Bazley against Temple for masses 3, 1 and 10 and charges −3/4, −1 and 10

In the 3D continuum (ħ = 1), three particles with masses 3, 1 and 10 and charges −3/4, −1 and 10 have
H = p₁²/6 + p₂²/2 + p₃²/20 + 3/(4r₁₂) − 15/(2r₁₃) − 10/r₂₃.
E is the bottom of the spectrum at zero total momentum.

Final and intermediate bounds are rounded outwards (lower ones down, upper ones up), with the masses around a fixed centre rounded up. Gaps come from the printed bounds.

1. Bazley's projection. Since p₃² = (p₁ + p₂)² = 0.46p₁² − 23p₂²/27 + (50/27)(0.54p₁ + p₂)², the kinetic energy is at least that of masses 2.64 and 1.10 around a fixed centre. Without 3/(4r₁₂) the ground state is exp(−19.8r₁₃ − 11r₂₃), at −297/4 − 55 = −517/4, and the next level is 165/4 higher. That alone gives E ≥ −129.25. The bare ground state has ⟨r₁₂⟩ = 3/39.6 + 3/22 − (3·19.8² + 7·19.8·11 + 3·11²)/(2·30.8³) ≤ 0.1597, so by Cauchy–Schwarz 3/(4r₁₂) is at least (3/4)/0.1597 times its projector. That lifts this one state and leaves the next level where it is.
E ≥ −517/4 + min((3/4)/0.1597, 165/4) ≥ −124.554. It also shows that H's second level is at least −88.

2. Unscreened exponents. For ψ = exp(−17.3r₁₃ − 9.09r₂₃),
Hψ/ψ = −66174973/600000 − 1/(300r₁₃) − 0.001/r₂₃ + 3/(4r₁₂) − 15.7257·cos θ, with θ the angle at 3.
1/r₁₃ has mean and standard deviation 17.3, and 1/r₂₃ has 9.09; cos θ has mean 0 and variance 1/3. These are independent. Particle 2's cloud has the potential 1/r − (9.09 + 1/r)e^(−18.18r), and ⟨1/r₁₂²⟩ = ∫k dk/((1 + k²/1197.16)(1 + k²/330.5124))².
⟨1/r₁₂⟩ = 17.3·9.09·(17.3² + 3·17.3·9.09 + 9.09²)/26.39³ ≈ 7.30452
⟨1/r₁₂²⟩ = 2·157.257²·381.9181/216.6619² − 8·157.257⁴·ln(17.3/9.09)/216.6619³ ≈ 92.8321, so Var(1/r₁₂) ≈ 39.476
⟨1/(r₁₂r₁₃)⟩ = 17.3²·9.09·35.48/26.39² ≈ 138.599, so their covariance is about 12.231
⟨1/(r₁₂r₂₃)⟩ = 9.09²·17.3·43.69/26.39² ≈ 89.6762, so their covariance is about 23.278
⟨cos θ/r₁₂⟩ = 157.257²/26.39³ ≈ 1.3456
H's mean is −66174973/600000 − (1/300)·17.3 − 0.001·9.09 + (3/4)·7.30452, between −104.880 and −104.879, so E ≤ −104.879. Its variance, about ((1/300)·17.3)² + (0.001·9.09)² + 15.7257²/3 + (9/16)·39.476 − 0.005·12.231 − 0.0015·23.278 − 23.58855·1.3456, is at most 72.81.
Temple's inequality, mean − variance/(second level − mean), gives E ≥ −104.880 − 72.81/(104.879 − 88) ≥ −109.194.

3. Screened exponents. For ψ = exp(−17r₁₃ − 8.7r₂₃),
Hψ/ψ = −625477/6000 − 2/(15r₁₃) − 0.43/r₂₃ + 3/(4r₁₂) − 14.79·cos θ.
1/r₁₃ has mean and standard deviation 17, and 1/r₂₃ has 8.7.
⟨1/r₁₂⟩ = 17·8.7·(17² + 3·17·8.7 + 8.7²)/25.7³ ≈ 7.04352
⟨1/r₁₂²⟩ = 2·147.9²·364.69/213.31² − 8·147.9⁴·ln(17/8.7)/213.31³ ≈ 86.4451, so Var(1/r₁₂) ≈ 36.834
⟨1/(r₁₂r₁₃)⟩ = 17²·8.7·34.4/25.7² ≈ 130.951, so their covariance is about 11.211
⟨1/(r₁₂r₂₃)⟩ = 8.7²·17·42.7/25.7² ≈ 83.1858, so their covariance is about 21.907
⟨cos θ/r₁₂⟩ = 147.9²/25.7³ ≈ 1.2887
H's mean is −625477/6000 − (2/15)·17 − 0.43·8.7 + (3/4)·7.04352, between −104.972 and −104.971, so E ≤ −104.971. Its variance, about ((2/15)·17)² + (0.43·8.7)² + 14.79²/3 + (9/16)·36.834 − 0.2·11.211 − 0.645·21.907 − 22.185·1.2887, is at most 67.81.
Temple's inequality gives E ≥ −104.972 − 67.81/(104.971 − 88) ≥ −108.968.

4. Retuned exponents, aimed at Temple's bound. For ψ = exp(−17.2r₁₃ − 8.8r₂₃),
Hψ/ψ = −40009/375 − 7/(150r₁₃) − 0.32/r₂₃ + 3/(4r₁₂) − 15.136·cos θ.
1/r₁₃ has mean and standard deviation 17.2, and 1/r₂₃ has 8.8.
⟨1/r₁₂⟩ = 17.2·8.8·(17.2² + 3·17.2·8.8 + 8.8²)/26³ ≈ 7.12501
⟨1/r₁₂²⟩ = 2·151.36²·373.28/218.4² − 8·151.36⁴·ln(17.2/8.8)/218.4³ ≈ 88.4584, so Var(1/r₁₂) ≈ 37.693
⟨1/(r₁₂r₁₃)⟩ = 17.2²·8.8·34.8/26² ≈ 134.021, so their covariance is about 11.471
⟨1/(r₁₂r₂₃)⟩ = 8.8²·17.2·43.2/26² ≈ 85.1198, so their covariance is about 22.420
⟨cos θ/r₁₂⟩ = 151.36²/26³ ≈ 1.3035
H's mean is −40009/375 − (7/150)·17.2 − 0.32·8.8 + (3/4)·7.12501, between −104.966 and −104.965, so E ≤ −104.965. Its variance, about ((7/150)·17.2)² + (0.32·8.8)² + 15.136²/3 + (9/16)·37.693 − 0.07·11.471 − 0.48·22.420 − 22.704·1.3035, is at most 64.99.
Temple's inequality gives E ≥ −104.966 − 64.99/(104.965 − 88) ≥ −108.797.

Result: −108.797 ≤ E ≤ −104.971. Relative to the trial state's total binding, 104.971, the gaps are 23.1% (no repulsion), 18.7% (Bazley), 4.0% (Temple, unscreened exponents), 3.8% (Temple, screened exponents) and 3.6% (Temple, retuned exponents). A large basis gives −105.293 (uncertified), 3.504 above the lower bound and 0.322 below the upper. By Eckart's inequality, the ground state's weight in exp(−17r₁₃ − 8.7r₂₃) is at least (104.971 − 88)/(108.797 − 88) ≥ 0.81.

Second case. Three particles with masses 3, 1 and 10 and charges −1, −1 and 20 have
H = p₁²/6 + p₂²/2 + p₃²/20 + 1/r₁₂ − 20/r₁₃ − 20/r₂₃.

1. Bazley's projection. Since p₃² = (p₁ + p₂)² = 0.56p₁² − 14p₂²/11 + (25/11)(0.44p₁ + p₂)², the kinetic energy is at least that of masses 2.57 and 1.15 around a fixed centre. Without 1/r₁₂ the ground state is exp(−51.4r₁₃ − 23r₂₃), at −514 − 230 = −744, and the next level is 345/2 higher. That alone gives E ≥ −744. The bare ground state has ⟨r₁₂⟩ = 3/102.8 + 3/46 − (3·51.4² + 7·51.4·23 + 3·23²)/(2·74.4³) ≤ 0.07281, so by Cauchy–Schwarz 1/r₁₂ is at least 1/0.07281 times its projector.
E ≥ −744 + min(1/0.07281, 345/2) ≥ −730.27. It also shows that H's second level is at least −571.5.

2. Unscreened exponents. For ψ = exp(−46.2r₁₃ − 18.2r₂₃),
Hψ/ψ = −644.644 + 0.02/r₁₃ + 0.02/r₂₃ + 1/r₁₂ − 84.084·cos θ, with θ the angle at 3.
1/r₁₃ has mean and standard deviation 46.2, and 1/r₂₃ has 18.2; cos θ has mean 0 and variance 1/3. These are independent. Particle 2's cloud has the potential 1/r − (18.2 + 1/r)e^(−36.4r), and ⟨1/r₁₂²⟩ = ∫k dk/((1 + k²/8537.76)(1 + k²/1324.96))².
⟨1/r₁₂⟩ = 46.2·18.2·(46.2² + 3·46.2·18.2 + 18.2²)/64.4³ ≈ 15.70361
⟨1/r₁₂²⟩ = 2·840.84²·2465.68/1803.2² − 8·840.84⁴·ln(46.2/18.2)/1803.2³ ≈ 436.9109, so Var(1/r₁₂) ≈ 190.31
⟨1/(r₁₂r₁₃)⟩ = 46.2²·18.2·82.6/64.4² ≈ 773.6841, so their covariance is about 48.177
⟨1/(r₁₂r₂₃)⟩ = 18.2²·46.2·110.6/64.4² ≈ 408.1015, so their covariance is about 122.30
⟨cos θ/r₁₂⟩ = 840.84²/64.4³ ≈ 2.6471
H's mean is −644.644 + 0.02·46.2 + 0.02·18.2 + 15.70361, between −627.66 and −627.65, so E ≤ −627.65. Its variance, about (0.02·46.2)² + (0.02·18.2)² + 84.084²/3 + 190.31 + 0.04·48.177 + 0.04·122.30 − 168.168·2.6471, is at most 2110.
Temple's inequality, mean − variance/(second level − mean), gives E ≥ −627.66 − 2110/(627.65 − 571.5) ≥ −665.24.

3. Screened exponents. For ψ = exp(−46r₁₃ − 17.6r₂₃),
Hψ/ψ = −235813/375 − 1/(15r₁₃) − 0.64/r₂₃ + 1/r₁₂ − 80.96·cos θ.
1/r₁₃ has mean and standard deviation 46, and 1/r₂₃ has 17.6.
⟨1/r₁₂⟩ = 46·17.6·(46² + 3·46·17.6 + 17.6²)/63.6³ ≈ 15.277385
⟨1/r₁₂²⟩ = 2·809.6²·2425.76/1806.24² − 8·809.6⁴·ln(46/17.6)/1806.24³ ≈ 414.35187, so Var(1/r₁₂) ≈ 180.95
⟨1/(r₁₂r₁₃)⟩ = 46²·17.6·81.2/63.6² ≈ 747.60144, so their covariance is about 44.842
⟨1/(r₁₂r₂₃)⟩ = 17.6²·46·109.6/63.6² ≈ 386.08194, so their covariance is about 117.20
⟨cos θ/r₁₂⟩ = 809.6²/63.6³ ≈ 2.5478
H's mean is −235813/375 − (1/15)·46 − 0.64·17.6 + 15.277385, between −627.89 and −627.88, so E ≤ −627.88. Its variance, about ((1/15)·46)² + (0.64·17.6)² + 80.96²/3 + 180.95 − (2/15)·44.842 − 1.28·117.20 − 161.92·2.5478, is at most 1934.
Temple's inequality gives E ≥ −627.89 − 1934/(627.88 − 571.5) ≥ −662.20.

Result: −662.20 ≤ E ≤ −627.88. Relative to the trial state's total binding, 627.88, the gaps are 18.5% (no repulsion), 16.3% (Bazley), 6.0% (Temple, unscreened exponents) and 5.5% (Temple, screened exponents). A large basis gives −629.76 (uncertified). By Eckart's inequality, the ground state's weight in exp(−46r₁₃ − 17.6r₂₃) is at least (627.88 − 571.5)/(662.20 − 571.5) ≥ 0.62.